Sums of squares for a spin-½ chain with XXX, XZ, ZX and Z terms

Each site n ∈ ℤ has a spin ½, with Pauli matrices Xₙ, Yₙ, Zₙ, and

H = Σₙ [−XₙXₙ₊₁Xₙ₊₂ − 2 (XₙZₙ₊₁ + ZₙXₙ₊₁) − 0.5 Zₙ].

Bound the ground-state energy per site, e, by writing H as a constant plus squares.

Bounds are rounded outwards (lower ones down, upper ones up), but values after ≈ are rounded to the nearest. Gaps come from the printed numbers.

Term by term, e ≥ −5.5. Anticommuting terms do better, with a term shared among its translates where that helps: (−X₁Z₂ − X₂Z₃)² = 2 and (−X₁X₂X₃ − Z₁X₂ − Z₂X₃)² = 3, which leaves −0.5Z₁, so e ≥ −0.5 − √2 − √3 ≥ −3.647.

A square A†A has a nonnegative mean, and a Pauli string's lies in [−1, 1]. Write ≃ for equality once summed over translates.
A = 3 − 2X₁Z₂ − 2X₂Z₃ − X₁X₂X₃ has A†A = 18 − 12X₁Z₂ − 12X₂Z₃ − 6X₁X₂X₃ ≃ 18 − 24X₁Z₂ − 6X₁X₂X₃.
B = 3 − 2Z₁X₂ − 2Z₂X₃ − X₁X₂X₃ has B†B = 18 − 12Z₁X₂ − 12Z₂X₃ − 6X₁X₂X₃ ≃ 18 − 24Z₁X₂ − 6X₁X₂X₃.
The summand of H is then ≃ (1/12) A†A + (1/12) B†B − 3 − (1/2) Z₁, so e ≥ −3 − 1/2 = −7/2 ≈ −3.5000.

A better choice:
C = 10 − 5X₁Z₂ − 8X₂Z₃ − 4iY₂Z₃ − 3X₂X₃X₄ − 2X₂X₃Z₄ has C†C = 218 − 64Z₂ − 100X₁Z₂ − 160X₂Z₃ + 40X₁X₂Z₃ − 60X₂X₃X₄ − 40X₂X₃Z₄ ≃ 218 − 64Z₁ − 260X₁Z₂ − 60X₁X₂X₃.
D = 3 − 2Z₂X₃ − 2Z₃X₄ − X₁X₂X₃ has D†D = 18 − 12Z₂X₃ − 12Z₃X₄ − 6X₁X₂X₃ ≃ 18 − 24Z₁X₂ − 6X₁X₂X₃.
The summand of H is then ≃ (1/130) C†C + (1/12) D†D − 413/130 − (1/130) Z₁ − (1/26) X₁X₂X₃, so e ≥ −413/130 − 1/130 − 1/26 = −419/130 ≈ −3.2231.

Matrix-product states of bond dimension χ give e ≤ −2.928 (χ = 2), −2.9407 (χ = 4) and −2.9409 (χ = 8 to 32). From its unrounded means, the best has ⟨C†C⟩ = 9.85 and ⟨D†D⟩ = 2.1. With their weights these contribute 0.076 + 0.175 = 0.251 to its excess of about 0.282 over −419/130, and the leftover strings the rest. The best product state found has −2.7407, which puts the correlation energy at about 0.2002. Gaps to −2.9409 below are fractions of that.

A semidefinite program finds the best squares built from all strings, of limited length, in a window of sites, with leftover terms of H bounded by their size:

most factors | most sites spanned | window | strings | e ≥ | gap | time
1 | 1 | 4 | 13 | −5.024 | 10× | 0.01 s
1 | 1 | 12 | 37 | −5.024 | 10× | 0.02 s
2 | 2 | 4 | 40 | −3.076 | 67% | 0.02 s
2 | 2 | 10 | 112 | −2.970 | 15% | 0.3 s
2 | 3 | 6 | 100 | −2.968 | 14% | 0.2 s
3 | 3 | 4 | 112 | −3.076 | 67% | 0.1 s
3 | 3 | 6 | 208 | −2.965 | 12% | 3 s
2 | 3 | 10 | 184 | −2.9480 | 3.5% | 2 s

So −2.9480 ≤ e ≤ −2.9409. The lower bound comes from the row (2, 3, 10), by a separate certificate that is not printed. The row (2, 3, 6) falls from −2.968 to −2.973 when the squares may not use Yₙ anywhere, −2.972 without Xₙ, −2.972 without XₙXₙ₊₁, −2.970 without Zₙ, −2.970 without ZₙXₙ₊₁, −2.970 without XₙZₙ₊₁, −2.970 without the identity and −2.969 without XₙYₙ₊₁. Other strings, which it uses no more than these, were not tested.

uncertified mean | best row's optimum | trial state
XₙXₙ₊₁Xₙ₊₂ | 0.278 | 0.279
XₙZₙ₊₁ | 0.597 | 0.592
ZₙXₙ₊₁ | 0.597 | 0.592
Zₙ | 0.565 | 0.584